Lower bounds from spin-reflection positivity for a 14-site piece of the square lattice in the attractive Hubbard model

The sites, with one orbital each, lie on a square grid:

     1   2
 3   4   5   6   7   8   9
10  11          12  13  14

The 17 nearest-neighbour bonds are 1–2, 3–4–…–9, 10–11, 12–13–14, 1–4, 2–5, 3–10, 4–11, 7–12, 8–13 and 9–14. The Hamiltonian is H = −t Σ hᵢⱼ + U Σ nᵢ↑nᵢ↓, where hᵢⱼ = Σσ (c†ᵢσ cⱼσ + h.c.) hops along a bond. Here t = 1 and U = −3, so energies are in units of t.

E(N) is the lowest energy of this finite lattice model with N electrons. We certify E(4) and its even neighbours.

Bounds are rounded outwards (lower ones down, upper ones up), unless marked ≈. Differences and percentages come from the printed numbers, and errors marked < are rounded up.

Every multiplet of 4 electrons has a state with two of each spin. Its amplitudes form a 91×91 matrix W, indexed by the up and down occupations a and b. H acts as L(W) = TW + WT + D∘W, where T is the one-body operator for two spinless fermions, ∘ multiplies entries and D(a, b) = −3a·b. So D is minus a Gram matrix.

Replacing a Hermitian W by |W| can't raise that term and changes no other, so some lowest state has W₀ ⪰ 0 (Lieb). If W ≻ 0 and L(W) ⪰ eW, then E(4) tr(W₀W) = tr(W₀L(W)) ≥ e tr(W₀W). This matrix form of Barta's bound needs only 91×91 factorizations for 8,281 amplitudes. The one-electron levels are ±2.569, ±2.430, ±1.580, ±1.214, ±0.656, ±0.312 and 0 (twice). W = 1 has L(W) = 2T − 6, so the lowest two give e ≈ 2×(−4.999) − 6 = −15.998. The best determinant found gives −11.19871 and a converged Lanczos vector −11.78936. Errors below are measured from the latter, as shares of the correlation energy between the two, 0.59065.

The matrix exp(−βT) is a number-projected BCS state, and multiplying its entries by exp(−gD), a Gutzwiller factor, keeps it positive. With tr W² = 1 and δ = 10⁻⁷ added to the diagonal, the largest e and the Rayleigh quotient bracket E(4) (a dash is below −100):

β | g = 0 | g = 0.05 | g = 0.1 | g = 0.2 | g = 0.3
0.3 | [−13.2, −9.7] | [−13.5, −9.4] | [−13.7, −9.1] | [−14.1, −8.5] | [−14.5, −7.9]
0.5 | [−19.0, −10.7] | [−12.62, −10.5] | [−12.9, −10.3] | [−13.3, −9.6] | [−13.7, −8.9]
0.7 | [−54, −11.04] | [−17.3, −11.05] | [−12.36, −10.94] | [−12.76, −10.4] | [−13.2, −9.7]
1.5 | [–, −11.18] | [−33, −11.41] | [−17.8, −11.56] | [−12.39, −11.53] | [−12.42, −11.07]
3 | [–, −11.09] | [−43, −11.34] | [−25, −11.52] | [−17.1, −11.65] | [−14.6, −11.37]
10 | [–, −11.05] | [−59, −11.29] | [−41, −11.48] | [−52, −11.63] | [−67, −11.38]

The best lower bound here, at β = 0.7 and g = 0.1, errs by 97%, and the best upper bound, at β = 3 and g = 0.2, by 24%. The latter state's own lower bound is worse than that of W = 1. Lanczos vectors grown from W = 1 needn't be positive, so δ is tuned for their lower bounds.

steps | least eigenvalue of W | δ | E(4) ≥ | error | E(4) ≤ | error
4 | −0.03 | 0.1 | −12.84 | 178% | −10.860 | 157%
8 | −0.02 | 0.1 | −13.03 | 210% | −11.734 | 9.4%
12 | −0.003 | 0.03 | −13.47 | 285% | −11.7878 | 0.26%
16 | −4×10⁻⁴ | 0.001 | −12.42 | 107% | −11.78931 | 0.0085%
24 | 6×10⁻⁶ | 3×10⁻⁵ | −11.848 | 9.9% | −11.78936 | <0.002%

After 66 Lanczos steps, W's eigenvalues begin 0.913, 0.188, 0.178, 0.164 and 0.125. With δ = 10⁻⁹ it proves −11.78937 ≤ E(4) ≤ −11.78936, in 0.04 s. Other sectors go the same way.

N | size of W | free electrons | E(N) ≥ | E(N) ≤ | E(N) − E(N − 2)
2 | 14 | −5.138 | −5.9436 | −5.9435 | –
4 | 91 | −9.998 | −11.7894 | −11.7893 | [−5.8459, −5.8457]
6 | 364 | −13.158 | −16.4614 | −16.4613 | [−4.6721, −4.6719]
8 | 1001 | −15.586 | −20.8054 | −20.8053 | [−4.3441, −4.3439]

So at N = 4 the next pair costs 1.1736 to 1.1740 more than the last, against 1.700 for free electrons.